⁶⁸Zn in the p3/2–f5/2–p1/2 shell model with a surface delta force, spin 2

⁶⁸Zn is modelled as two protons and ten neutrons outside an inert ⁵⁶Ni core, in the finite basis of the orbits 1p3/2, 0f5/2 and 1p1/2 at ε = 0, 0.8 and 1.1 MeV. They interact only through the surface delta force −4πA δ(Ω₁₂), with all radial integrals set to 1 and A = 0.4 MeV for pairs of isospin 0 and 0.25 MeV for isospin 1. Bound E, the lowest of the 143 levels with spin I = 2.

Bounds are rounded outwards (lower ones down, upper ones up). Gaps come from the printed numbers, and each set of other percentages is rounded to sum to 100%, counting any unlisted rest.

Diagonal elements of the interaction V, in MeV:
p3/2–p3/2, J = 0…3: −0.50, −0.48, −0.10, −0.48
p3/2–f5/2, J = 1…4: −1.44, −0.57, −0.30, −0.57 (T = 0) and 0, −0.09, 0, −0.29 (T = 1)
p3/2–p1/2, J = 1, 2: −0.80, −0.48 (T = 0) and 0, −0.20 (T = 1)
f5/2–f5/2, J = 0…5: −0.75, −0.65, −0.17, −0.37, −0.07, −0.57
f5/2–p1/2, J = 2, 3: −0.32, −0.80 (T = 0) and −0.30, 0 (T = 1)
p1/2–p1/2, J = 0, 1: −0.25, −0.40
Between J = 0 pairs in p3/2, f5/2, p1/2, V ≈ [−0.50, −0.61, −0.35; −0.61, −0.75, −0.43; −0.35, −0.43, −0.25].

Average over all determinants of protons (p3/2)², neutrons (p3/2)⁴ (f5/2)⁶. Pair counts times means of the unrounded V, isospin 0 then 1, are 5·(−0.480) + 10·(−0.167) for p3/2–p3/2, 6·(−0.600) + 30·(−0.125) for p3/2–f5/2 and 15·(−0.150) for f5/2–f5/2. With Σε = 4.8, this centroid, taken without regard to spin, is −8.87.

H is the sum over 66 pairs of V + (ε₁ + ε₂)/11, whose lowest eigenvalues, with their (J, T), are at least −2.296 (1, 0), −1.399 (0, 1), −1.297 (1, 0), −1.267 (2, 0) and −1.224 (3, 0). So E ≥ 66·(−2.296) ≥ −151.54. By Yang's bound one pair state holds at most 12·14/(2·24) = 7/2 pairs, so filling the multiplets gives E ≥ (21/2)·(−2.296) + (21/2)·(−1.399) + (21/2)·(−1.297) + (35/2)·(−1.267) + 17·(−1.224) ≥ −95.40.

Minimizing ⟨H⟩ over two-body density matrices that obey necessary conditions gives a lower bound. Coupled to good angular momentum, the matrix has 63 entries, with ⟨I²⟩ = 6 (which fixes the spin only on average) and ⟨T²⟩ ≥ 20. D, Q and G require ⟨O†O⟩ ≥ 0 for O = aa, a†a† and a†a, and T1 and T2 require ⟨O†O + OO†⟩ ≥ 0 for a†a†a† and a†a†a, in blocks labelled by the rank and isospin of O. Where a row's optimum clearly violates a block not yet imposed, one is named. The last row gives up isospin averaging, to fix exactly Z = 2 valence protons.
conditions | blocks, largest size | E ≥ | gap | violated eigenvalue | time
D | 10, 5 | −63.80 | 3312% | G(1, 0): −3.9 | 30 ms
DQ | 20, 5 | −61.16 | 3148% | G(1, 0): −3.9 | 50 ms
DG | 22, 8 | −18.39 | 491% | Q(1, 0): −0.022 | 70 ms
DQG | 32, 8 | −18.38 | 491% | T2(1/2, 1/2): −0.33 | 80 ms
+T1 | 45, 22 | −14.87 | 273% | T2(3/2, 1/2): −0.18 | 0.2 s
+T2 | 60, 66 | −12.81 | 145% | – | 0.9 s
+sharp Z | 64, 130 | −10.78 | 19% | – | 14 s
From above, diagonalization (497 states, 70 ms) gives −10.48. So −10.78 ≤ E ≤ −10.48 MeV, with the lower bound from the +sharp Z row, whose own certificate isn't printed. Gaps to that upper bound are shares of 1.61 MeV, the trial state's gain below the centroid.

In the trial state, the DQG certificate's squares make up its gap of 7.90 MeV (G 86%, Q 7%, D 7%). Of its 12 G blocks, these matter most. Listed, from unrounded values, are the lowest eigenvalue at the DQ optimum, the MeV lost if the block is dropped, its squares' value in the trial state, and the main transitions in its leading square (where that is well determined).
block | eigenvalue | loss | value | transitions
(1, 0) | −3.94 | 4.8 | 0.31 | 59% f5/2→p3/2, 19% p3/2→p3/2, 13% p1/2→p1/2
(3, 0) | −1.53 | 3.5 | 0.51 | 40% p1/2→f5/2, 27% f5/2→f5/2, 16% f5/2→p1/2
(2, 0) | −2.90 | 2.3 | 0.67 | 40% f5/2→p3/2, 18% p1/2→p3/2, 13% p1/2→f5/2
(2, 1) | −0.63 | 1.9 | 3.62 | 19% f5/2→f5/2, 18% f5/2→p1/2, 18% p1/2→f5/2
(1, 1) | −1.33 | 0.47 | 1.53 | 30% p3/2→f5/2, 29% f5/2→p3/2, 26% f5/2→f5/2
(0, 0) | −0.68 | 0.076 | 0.11 | –
(4, 0) | −0.60 | 0.0069 | 0.03 | 82% f5/2→f5/2, 9% p3/2→f5/2, 9% f5/2→p3/2

The orbits' occupations (uncertified), and the number of pairs in the fullest J = 0 isotriplet:
optimum | p3/2 | f5/2 | p1/2 | pairs
DQ | 4.00 | 6.00 | 2.00 | 21.30
DQG | 4.00 | 6.00 | 2.00 | 1.19
+T1 | 4.37 | 6.06 | 1.57 | 0.92
+T2 | 5.16 | 5.42 | 1.43 | 1.76
diagonalization | 5.44 | 5.30 | 1.25 | 1.89

The lowest level of each of these spins, with the same H, has these two lower bounds and upper bound:
I | DQG | +T2, proton number fixed exactly | E ≤
0 | −18.59 | −11.04 | −10.97
2 | −18.38 | −10.78 | −10.48
4 | −17.89 | −10.08 | −9.71
6 | −17.10 | −8.93 | −8.56
8 | −16.00 | −7.24 | −7.23
Above the I = 0 level, I = 2 lies at 0.19 to 0.56, I = 4 lies at 0.89 to 1.33 and I = 6 lies at 2.04 to 2.48 MeV, and I = 8 lies above it too. A mixture of the I = 0 and 8 trial states has the same ⟨I²⟩ as I = 2 and an energy of at most −10.65, so no further positivity condition could lift that spin's bound above that energy.